Casimir inequalities for a spin-½ Heisenberg strip with four sites, one triangle and one heptagon per cell

Each cell n ∈ ℤ has spins aₙ, bₙ, cₙ and dₙ of length ½ (ħ = 1), and

H = Σₙ [aₙ·bₙ + aₙ·dₙ + bₙ·dₙ + 2 (bₙ·aₙ₊₁ + dₙ·cₙ₊₁) + cₙ·bₙ₊₁].

Bound the ground-state energy per cell, e, in exact rationals by adding angular momenta.

Bounds and percentage ranges are rounded outwards (lower ends down, upper ends up), but a fraction's decimal after ≈ is rounded to the nearest. The gap and percentages come from the printed bounds.

Averaged over n, let x = ⟨aₙ·bₙ⟩, y = ⟨aₙ·dₙ⟩, z = ⟨bₙ·dₙ⟩, u = ⟨bₙ·aₙ₊₁⟩, v = ⟨cₙ·bₙ₊₁⟩ and w = ⟨dₙ·cₙ₊₁⟩, so that e = x + y + z + 2u + v + 2w. A block here is two groups of spins, with one coupling inside each and one between them. The pairs in a group of total length A add up to [A(A + 1) − Σs(s + 1)]/2, and groups of lengths A ≥ B have a scalar product in [−B(A + 1), AB]. A block's lowest level is a linear inequality on the means, and a linear program combines these.

Single bonds give x ≥ −3/4, y ≥ −3/4, z ≥ −3/4, u ≥ −3/4, v ≥ −3/4 and w ≥ −3/4, so e ≥ −3/4 − 3/4 − 3/4 − 3/2 − 3/4 − 3/2 = −6.

Blocks of three spins:
- (a₁ + b₁ + d₁)² ≥ 3/4 (spin ½ or more) puts its three pairs' sum at or above (3/4 − 3×3/4)/2, so x + y + z ≥ −3/4 (the last optimum had −9/4).
- b₂·(c₁ + a₃) ≥ −½×(1 + 1), so u + v ≥ −1 (was −3/2).
Then e = (x + y + z) + u + (u + v) + 2w ≥ −3/4 − 3/4 − 1 − 3/2 = −4. An optimal point is x = −1/4, y = −1/4, z = −1/4, u = −3/4, v = −1/4, w = −3/4. Such blocks of four, five or six gain nothing in x, y, z, u, v and w alone.

Bring in the uncoupled p = ⟨dₙ·aₙ₊₁⟩ and q = ⟨aₙ·aₙ₊₁⟩, which must cancel in the end:
- With a₁ + d₁ + a₂ of length ½ or 3/2, 3 b₁·(a₁ + d₁ + a₂) + a₁·d₁ + a₁·a₂ + d₁·a₂ is at least −9/4 − 3/4 = −3 or −15/4 + 3/4 = −3, so 3x + y + 3z + 3u + p + q ≥ −3.
- d₁·(a₁ + c₂) ≥ −½×(1 + 1), so y + w ≥ −1.
- With a₁ + d₁ of length 0 or 1, −2 a₂·(a₁ + d₁) + a₁·d₁ is at least 0 − 3/4 = −3/4 or −1 + 1/4 = −3/4, so y − 2p − 2q ≥ −3/4.
Then e = (1/3)(3x + y + 3z + 3u + p + q) + (1/2)(y + w) + (1/6)(y − 2p − 2q) + (u + v) + (3/2)w ≥ −1 − 1/2 − 1/8 − 1 − 9/8 = −15/4 = −3.75. An optimal point is x = 0, y = −1/4, z = −1/4, u = −3/4, v = −1/4, w = −3/4, p = 1/4, q = 0.

Bring in the uncoupled r = ⟨bₙ·cₙ₊₁⟩ and t = ⟨aₙ·cₙ₊₁⟩, which must cancel in the end:
- With b₁ + d₁ of length 0 or 1, 2 (b₁ + d₁)·(a₁ + a₂ + c₂) + 5 b₁·d₁ is at least 0 − 15/4 = −15/4 or −5 + 5/4 = −15/4, so 2x + 2y + 5z + 2u + 2w + 2p + 2r ≥ −15/4.
- (a₁ + b₁ + a₂)² ≥ 3/4 (spin ½ or more) puts its three pairs' sum at or above (3/4 − 3×3/4)/2, so x + u + q ≥ −3/4.
- With a₁ + b₁ of length 0 or 1, −2 c₂·(a₁ + b₁) + a₁·b₁ is at least 0 − 3/4 = −3/4 or −1 + 1/4 = −3/4, so x − 2r − 2t ≥ −3/4.
- (a₁ + d₁ + c₂)² ≥ 3/4 (spin ½ or more) puts its three pairs' sum at or above (3/4 − 3×3/4)/2, so y + w + t ≥ −3/4.
Then e = (1/5)(2x + 2y + 5z + 2u + 2w + 2p + 2r) + (2/5)(x + u + q) + (1/5)(x − 2r − 2t) + (2/5)(y + w + t) + (1/5)(y − 2p − 2q) + (1/5)u + (u + v) + (6/5)w ≥ −3/4 − 3/10 − 3/20 − 3/10 − 3/20 − 3/20 − 1 − 9/10 = −37/10 = −3.7. An optimal point is x = −3/20, y = −3/20, z = −3/20, u = −3/4, v = −1/4, w = −3/4, p = 3/20, q = 3/20, r = 3/20, t = 3/20.

All two-group blocks of up to six among seven consecutive spins (ordered a₁, b₁, c₁, d₁, a₂, …), with 24 unknowns, give e ≥ −181/49 ≈ −3.6939 from 19 inequalities, a separate certificate that is not printed. The uncoupled p, q, r and t were picked with hindsight, by trying subsets of the means in this program's certificate.

From above, take products of blocks in which two groups at full length are coupled to their least total spin. The projection theorem gives the moments, and a bond between blocks has their product. Periods of 1 and 2 cells were searched.
- Single spins, repeated every cell: point a₁, c₁ up and b₁, d₁ down. Then x = −1/4, y = −1/4, z = 1/4, u = −1/4, v = −1/4 and w = −1/4, so e ≤ −3/2 = −1.5.
- Pairs, repeated every cell: couple b₁ with a₂ to a singlet, so that ⟨b₁·a₂⟩ = −3/4; likewise d₁ with c₂. Then x = 0, y = 0, z = 0, u = −3/4, v = 0 and w = −3/4, so e ≤ −3.
- Up to five spins: nothing lower was found.

Numerically, weighted clusters of 13 spins certify e ≥ −3.255 (0.7 s for the best cluster tried), and a matrix-product state of bond dimension 32 certifies e ≤ −3.188 (0.8 s). The gap between the rational bounds −181/49 (from all two-group blocks) and −3 is 0.694, about 22% of |e| ≈ 3.188. By the numerical bounds, the rational lower bound's own error is 63 to 73% of that gap.

The matrix-product state has x = −0.085, y = −0.094, z = −0.086, u = −0.694, v = −0.110, w = −0.713, p = 0.073, q = 0.071, r = 0.074 and t = 0.079 (uncertified). Its excess over −37/10 is the sum of each inequality's slack times its multiplier:

inequality | slack | multiplier | product
2x + 2y + 5z + 2u + 2w + 2p + 2r ≥ −15/4 | 0.442 | 1/5 | 0.088
x + u + q ≥ −3/4 | 0.042 | 2/5 | 0.017
x − 2r − 2t ≥ −3/4 | 0.359 | 1/5 | 0.072
y + w + t ≥ −3/4 | 0.022 | 2/5 | 0.009
y − 2p − 2q ≥ −3/4 | 0.368 | 1/5 | 0.074
u ≥ −3/4 | 0.056 | 1/5 | 0.011
u + v ≥ −1 | 0.196 | 1 | 0.196
w ≥ −3/4 | 0.037 | 6/5 | 0.044

These products, from the rounded means, add up to 0.511.

With coupling J on the u and w bonds, e = x + y + z + Ju + v + Jw. Keep to coupled pairs. Other blocks then matter too:
- c₂·(d₁ + b₃) ≥ −½×(1 + 1), so v + w ≥ −1.

J | optimal x, y, z, u, v, w | e ≥
0 to 1/2 | −1/4, −3/4, 1/4, −1/4, −3/4, −1/4 | −3/2 − (1/2)J
1/2 to 4 | −1/4, −1/4, −1/4, −3/4, −1/4, −3/4 | −1 − (3/2)J